Two strictly correlated electrons in an exponential dot with a Gaussian core

In the continuous plane, two electrons have a density ρ that is the sum of a part ∝ exp(−r²), holding 0.5, and a part ∝ exp(−0.4r), holding 1.5. Pairs at distance d repel with w = 1/d. V is the least mean repulsion of any plan, a joint distribution of the two positions with density ρ.

Bounds on the repulsion are rounded outwards (lower ones down, upper ones up). Gaps come from the printed numbers.

The distance is at most r₁ + r₂, with equality on opposite sides of the centre. Its mean is therefore at most ∫rρ ≈ 0.5·0.8862 + 1.5·5 ≈ 7.943, and as w is falling and convex, V ≥ w(∫rρ) ≥ 0.125. Placing the second electron at −r₁ gives V ≤ ∫ρ/(4r) ≤ 0.372. Convexity also makes it best to match small radii with large ones, since swapping partners brings two distances closer together whenever one pair has both larger radii. With N(r) the mean number within r, the optimal plan has N(r₁) = t and N(r₂) = 2 − t, for t uniform in (0, 1). The two radii meet at r = 2.97.

To bound its energy, cut t into K equal slices. Since w is convex, a pair's mean repulsion in a slice is at least w at its mean distance (Jensen), and at most the chord of w there, drawn across all distances that the positions' ranges allow (w at the least, if they are unbounded). For K = 5, with the chords from unrounded radii:
t | inner radius | outer radius | mean distance | repulsion ≥ | ≤
0 to 0.2 | 0 to 0.622 | 8.81 to ∞ | 0.4002 + 11.86 | 0.0815 | 0.1135
0.2 to 0.4 | 0.622 to 0.984 | 6.51 to 8.81 | 0.803 + 7.54 | 0.1198 | 0.1229
0.4 to 0.6 | 0.984 to 1.42 | 5.06 to 6.51 | 1.189 + 5.743 | 0.1442 | 0.1470
0.6 to 0.8 | 1.42 to 2.09 | 3.94 to 5.06 | 1.728 + 4.477 | 0.1611 | 0.1646
0.8 to 1 | 2.09 to 2.97 | 2.97 to 3.94 | 2.52 + 3.45 | 0.1675 | 0.1717

Averaging over the slices, with the last upper bound standing for V in gap/V:
K | V ≥ | V ≤ | gap/V | time
1 | 0.125 | 0.337 | 156% | <0.01 s
2 | 0.132 | 0.180 | 35% | <0.01 s
5 | 0.13482 | 0.14394 | 6.7% | 0.01 s
20 | 0.13560 | 0.13657 | 0.71% | 0.03 s
100 | 0.135695 | 0.135788 | 0.069% | 0.2 s
500 | 0.1357034 | 0.1357144 | 0.0081% | 0.8 s

The dual certificate is the Kantorovich potential u, with u′(r) = w′(r + f), where f is the partner's radius, and u(∞) = 0. Then u(r₁) + u(r₂) − w(d) is greatest on the plan, where it equals 0.289, so V = ∫ρu − 0.289. Uncertified values:
r | N(r) | f | w(r + f) | u(r) | u(f)
0.13 | 0.010 | 17.7 | 0.056 | 0.289 | 0.056
0.29 | 0.050 | 13.1 | 0.075 | 0.288 | 0.076
0.53 | 0.152 | 9.69 | 0.098 | 0.286 | 0.101
0.8 | 0.299 | 7.50 | 0.120 | 0.283 | 0.126
1.1 | 0.460 | 6.02 | 0.140 | 0.278 | 0.152
1.4 | 0.593 | 5.10 | 0.154 | 0.271 | 0.172
1.9 | 0.752 | 4.19 | 0.164 | 0.259 | 0.195
2.5 | 0.895 | 3.46 | 0.168 | 0.242 | 0.215
3.2 | 1.049 | 2.75 | 0.168 | 0.222 | 0.235
4.5 | 1.306 | 1.70 | 0.161 | 0.187 | 0.264
6.5 | 1.599 | 0.986 | 0.134 | 0.143 | 0.280
9.7 | 1.849 | 0.529 | 0.098 | 0.101 | 0.286